Lower bounds from spin-reflection positivity for a seven-site cluster with nine bonds in the attractive Hubbard model

The seven sites have one orbital each, and the nine bonds are 1–2–3–4–5, 1–4, 2–5, 2–6, 3–7 and 4–6. The Hamiltonian is H = −t Σ hᵢⱼ + U Σ nᵢ↑nᵢ↓, where hᵢⱼ = Σσ (c†ᵢσ cⱼσ + h.c.) hops along a bond. Here t = 1 and U = −4, so energies are in units of t.

E(N) is the lowest energy of this finite lattice model with N electrons. We certify E(4) and its even neighbours.

Bounds are rounded outwards (lower ones down, upper ones up), unless marked ≈. Differences and percentages come from the printed numbers.

Every multiplet of 4 electrons has a state with two of each spin. Its amplitudes form a 21×21 matrix W, indexed by the up and down occupations a and b. H acts as L(W) = TW + WT + D∘W, where T is the one-body operator for two spinless fermions, ∘ multiplies entries and D(a, b) = −4a·b. So D is minus a Gram matrix.

Replacing a Hermitian W by |W| can't raise that term and changes no other, so some lowest state has W₀ ⪰ 0 (Lieb). If W ≻ 0 and L(W) ⪰ eW, then E(4) tr(W₀W) = tr(W₀L(W)) ≥ e tr(W₀W). This matrix form of Barta's bound needs only 21×21 factorizations for 441 amplitudes. The one-electron levels are ±2.877, ±0.852 and 0 (three times). W = 1 has L(W) = 2T − 8, so the lowest two give e ≈ 2×(−3.729) − 8 = −15.458. The best determinant found gives −11.11196 and a converged Lanczos vector −11.69881. Errors below are measured from the latter, as shares of the correlation energy between the two, 0.58685.

The matrix exp(−βT) is a number-projected BCS state, and multiplying its entries by exp(−gD), a Gutzwiller factor, keeps it positive. With tr W² = 1 and δ = 10⁻⁷ added to the diagonal, the largest e and the Rayleigh quotient bracket E(4) (a dash is below −100):

β | g = 0 | g = 0.05 | g = 0.1 | g = 0.2 | g = 0.3
0.3 | [−12.65, −11.12] | [−13.0, −10.86] | [−13.3, −10.5] | [−13.9, −9.9] | [−14.3, −9.3]
0.5 | [−25, −11.44] | [−12.63, −11.44] | [−12.48, −11.28] | [−13.2, −10.6] | [−13.7, −10.0]
0.7 | [−65, −11.31] | [−17.2, −11.52] | [−12.00, −11.53] | [−12.65, −11.10] | [−13.3, −10.4]
1.5 | [–, −10.70] | [−29, −11.19] | [−17.2, −11.50] | [−12.64, −11.52] | [−12.9, −10.99]
3 | [–, −10.3] | [−38, −10.93] | [−21.0, −11.32] | [−14.5, −11.55] | [−13.4, −11.16]
10 | [–, −10.2] | [−45, −10.84] | [−35, −11.24] | [−41, −11.51] | [−47, −11.17]

The best lower bound here, at β = 0.7 and g = 0.1, errs by 51%, and the best upper bound, at β = 3 and g = 0.2, by 25%. Lanczos vectors grown from W = 1 needn't be positive, so δ is tuned for their lower bounds.

steps | least eigenvalue of W | δ | E(4) ≥ | error | E(4) ≤ | error
4 | 0.02 | 0.03 | −12.11 | 70% | −11.524 | 30%
8 | 0.02 | 0.03 | −12.03 | 56% | −11.679 | 3.4%
12 | 0.01 | 0.003 | −11.92 | 38% | −11.6971 | 0.29%
16 | 0.01 | 0.001 | −11.718 | 3.3% | −11.69873 | 0.014%

After 38 Lanczos steps, W's eigenvalues begin 0.828, 0.330, 0.256, 0.195 and 0.195. With δ = 10⁻⁷ it proves −11.69882 ≤ E(4) ≤ −11.69881, in <0.01 s. Other sectors go the same way.

N | size of W | free electrons | E(N) ≥ | E(N) ≤ | E(N) − E(N − 2)
2 | 7 | −5.754 | −7.0072 | −7.0071 | –
4 | 21 | −7.458 | −11.6989 | −11.6988 | [−4.6918, −4.6916]
6 | 35 | −7.458 | −15.9945 | −15.9944 | [−4.2957, −4.2955]
8 | 35 | −7.458 | −19.9945 | −19.9944 | [−4.0001, −3.9999]

So at N = 4 the next pair costs 0.3959 to 0.3963 more than the last, against 1.704 for free electrons.